The ground-state spin of Fe₇ as a sulfide-bridged trigonal prism with one end capped

Site 1 is Fe²⁺ (s = 2); sites 2…7 are Fe³⁺ (s = 5/2). H = Σ J Sᵢ·Sⱼ over 12 bonds (model values, cm⁻¹):
J = 400 on 2–5, 3–6, 4–7
J = 250 on 1–2, 1–3, 1–4, 2–3, 2–4, 3–4, 5–6, 5–7, 6–7
Without diagonalizing, which total spin from 0 to 17 has the least energy E(S)? M is the total Sᶻ.

Bounds are rounded outwards (lower ones down, upper ones up). Differences and the percentage come from the printed bounds.

Lieb–Mattis fails on the loop 1–2–3–1, with its 3 antiferromagnetic bonds. A best collinear state turns 3, 4, 5 down and frustrates 1–2, 3–4, 6–7, for an energy −20625 + 2×4375 = −11875 and |M| = 2.

S(A) sums the spins on the sites A, and a ⊗ b → c gives the sizes of two spins and of their sum. In a coupled state Sᵢ acts as gᵢS(A) (projection theorem), with g = 1 at first. Joining A to B adds the energy K times the product S(A)·S(B), where K = Σ J gᵢgⱼ over the bonds between them:
  Align S(1,5) to 9/2: g = 4/9 for s = 2 and 5/9 for s = 5/2.
  Align S(3,7) to 5: g = 1/2.
  S(3,7) with S₄, 5 ⊗ 5/2 → 5/2: product (8.75 − 30 − 8.75)/2 = −15, K = 250×(1/2) + 400×(1/2) = 325, energy −4875; g scales by (30 − 15)/8.75 = 12/7 and −5/7.
  S(3,4,7) with S₆, 5/2 ⊗ 5/2 → 1: product (2 − 8.75 − 8.75)/2 = −7.75, K = 400×(6/7) + 250×(6/7) = 3900/7, energy −30225/7; g scales by 1/2 and 1/2.
  S(1,5) with S₂, 9/2 ⊗ 5/2 → 2: product (6 − 24.75 − 8.75)/2 = −13.75, K = 250×(4/9) + 400×(5/9) = 1000/3, energy −13750/3; g scales by (24.75 − 13.75)/6 = 11/6 and −5/6.
  S(1,2,5) with S(3,4,6,7), 2 ⊗ 1 → 1: product (2 − 6 − 2)/2 = −3, K = 250×(3/7)×(22/27) + 250×(−5/14)×(22/27) + 250×(−5/6)×(3/7) + 250×(−5/6)×(−5/14) + 250×(1/2)×(55/54) + 250×(3/7)×(55/54) = 2125/9, energy −2125/3.
So min E ≤ −4875 − 30225/7 − 13750/3 − 2125/3 < −14484, with S = 1. A matrix-product state certifies E(1) ≤ −15194. Any sector with a lower bound above that is out.

Split H − 1025M into solvable pieces, whose minima add up to a lower bound. M′ is a piece's own M:
  400 S₂·S₅ − 400M′ is least at 5/2 ⊗ 5/2 → 0: 400×(−8.75) − 400×0 = −3500; likewise S₃·S₆ and S₄·S₇
  125 S(5,6,7)² − 625M′ is least at spin 3/2: 125×3.75 − 625×(3/2) = −468.75
  125 S(1,2,3,4)² − 625M′ is least at spin 3/2: 125×3.75 − 625×(3/2) = −468.75
The pieces' fields total 625 on 1; 625 + 400 = 1025 on 2…7. The field missing on single spins costs at most 400×2 = 800. Subtract the squares' s(s+1) terms, 7312.5. The sum is −3×3500 − 468.75 − 468.75 − 800 − 7312.5 = −19550, so at M = S, E(S) ≥ −19550 + 1025S. That reaches −15194 at S ≈ 4.25, and excludes S ≥ 5.

A moment bound minimizes ⟨H⟩ requiring only ⟨O†O⟩ ≥ 0 for spin polynomials O of a given degree (at degree 3, scalars and vectors on connected sites), and that S² acts as S(S+1) in the moments used. Optimality adds two facts about a sector's lowest state: ⟨[H, Sᵢ·Sⱼ×Sₖ]⟩ = 0, and ⟨[O, [H, O]]⟩ ≥ 0 for O = Σ c Sᵢ·Sⱼ. Certified bounds on E(S) (costs are for S = 1), with a dash where one wasn't run:
S | multiplets | degree 1 (6 moments, <0.1 s) ≥ | degree 2 (56, <0.1 s) ≥ | + optimality (56, <0.1 s) ≥ | + degree 3 (286, 0.2 s) ≥ | trial ≤
0 | 475 | −17405 | −15420 | −15347 | −15102 | −15010
1 | 1365 | −17615 | −15573 | −15497 | −15302 | −15194
2 | 2085 | −17438 | −15444 | −15365 | −15200 | −15181
3 | 2555 | −16993 | −14902 | – | – | –
4 | 2745 | −16285 | −14090 | – | – | –
The spins not listed are already excluded.

Degree 1 removes none; degree 2 removes S = 3 and 4; optimality removes none; degree 3 removes S = 0. E(1) is enclosed to 108 cm⁻¹ (0.71% of 15194). The bounds don't decide between S = 1 and 2. The trial energy for S = 2 is 13 cm⁻¹ above that for 1, and E(2) is enclosed to 19.

Uncertified mean ⟨Sᶻᵢ⟩ at M = S = 1 in the last relaxation (trial state in brackets): 1.44 (1.43) on {1}, −0.33 (−0.31) on {2,3,4}, 0.18 (0.17) on {5,6,7}. Over all sites they add up to M, apart from rounding.